Energy bounds for the spin-½ transverse-field Ising chain with bonds from the substitution A → AB, B → BBBA

An infinite chain has spins Sₙ of length ½ (ħ = 1). A bond of type A adds −0.75 SˣₙSˣₙ₊₁ to H, and one of type B adds −SˣₙSˣₙ₊₁. Each site adds −0.75 Sᶻₙ. The letters are those of the infinite word that A → AB, B → BBBA generates. Bound the ground-state energy per site, e.

Bounds are rounded outwards (lower ones down, upper ones up). Gaps come from the printed bounds.

The word begins ABBBBABBBABBBABBBAABBBBA. The letter counts transform by [[1, 1], [1, 3]], with leading eigenvalue 2 + √2, so A and B have frequencies (2 − √2)/2 and √2/2. Counting longer words in the substituted ones gives theirs likewise. Share each term equally among the windows of three spins that hold it. H is the sum of the windows' operators, so e is at least the mean of their lowest levels.

bonds | frequency | operator | lowest level
AA | (8 − 5√2)/14 | −0.375 Sˣ₁Sˣ₂ − 0.375 Sˣ₂Sˣ₃ − 0.25 Sᶻ₁ − 0.25 Sᶻ₂ − 0.25 Sᶻ₃ | −0.4100
AB | (3 − √2)/7 | −0.375 Sˣ₁Sˣ₂ − 0.5 Sˣ₂Sˣ₃ − 0.25 Sᶻ₁ − 0.25 Sᶻ₂ − 0.25 Sᶻ₃ | −0.4232
BA | (3 − √2)/7 | −0.5 Sˣ₁Sˣ₂ − 0.375 Sˣ₂Sˣ₃ − 0.25 Sᶻ₁ − 0.25 Sᶻ₂ − 0.25 Sᶻ₃ | −0.4232
BB | (−6 + 9√2)/14 | −0.5 Sˣ₁Sˣ₂ − 0.5 Sˣ₂Sˣ₃ − 0.25 Sᶻ₁ − 0.25 Sᶻ₂ − 0.25 Sᶻ₃ | −0.4367

So e ≥ −0.4289.

From above, cut the chain into blocks in symmetrized ground states, so that cut bonds average to zero. For example, open blocks have ground energies −0.773 for A, −0.791 for B, −1.589 for AAB, −1.589 for ABA, −1.608 for ABB, −1.607 for BAB and −1.626 for BBB. Optimized cuts give e ≤ −0.393 for blocks of up to 2 spins, −0.4039 for 4, −0.4066 for 6, −0.4084 for 8, −0.4092 for 10, −0.4097 for 12 and −0.4102 for 14. With up to six, the main blocks are ABBBB (40% of the spins), BBB (27%) and BBBAA (12%). After 5 substitutions A and B become blocks of 232 and 560 spins that tile the chain with the frequencies of A and B. On them, matrix-product states of bond dimension 16 have energies of at most −95.594 and −230.826, so the mean energy over the mean length gives e ≤ −0.41216.

In the optimized lower bounds below, each window may pass to the next any operator on their common spins, which can beat the shares printed above. A gap is the distance to −0.41216, as a fraction of |e| ≈ 0.41216.

spins | words | equal shares | gap | optimized | gap | time
3 | 4 | −0.4289 | 4.1% | −0.4213 | 2.2% | 0.1 s
4 | 7 | −0.424 | 2.9% | −0.4157 | 0.86% | 0.2 s
5 | 10 | −0.4212 | 2.2% | −0.4137 | 0.37% | 0.5 s
6 | 13 | −0.4195 | 1.8% | −0.41287 | 0.17% | 5 s

Hence −0.41287 ≤ e ≤ −0.41216. The lower bound comes from the optimized windows of six spins in this table, by a separate certificate that is not printed.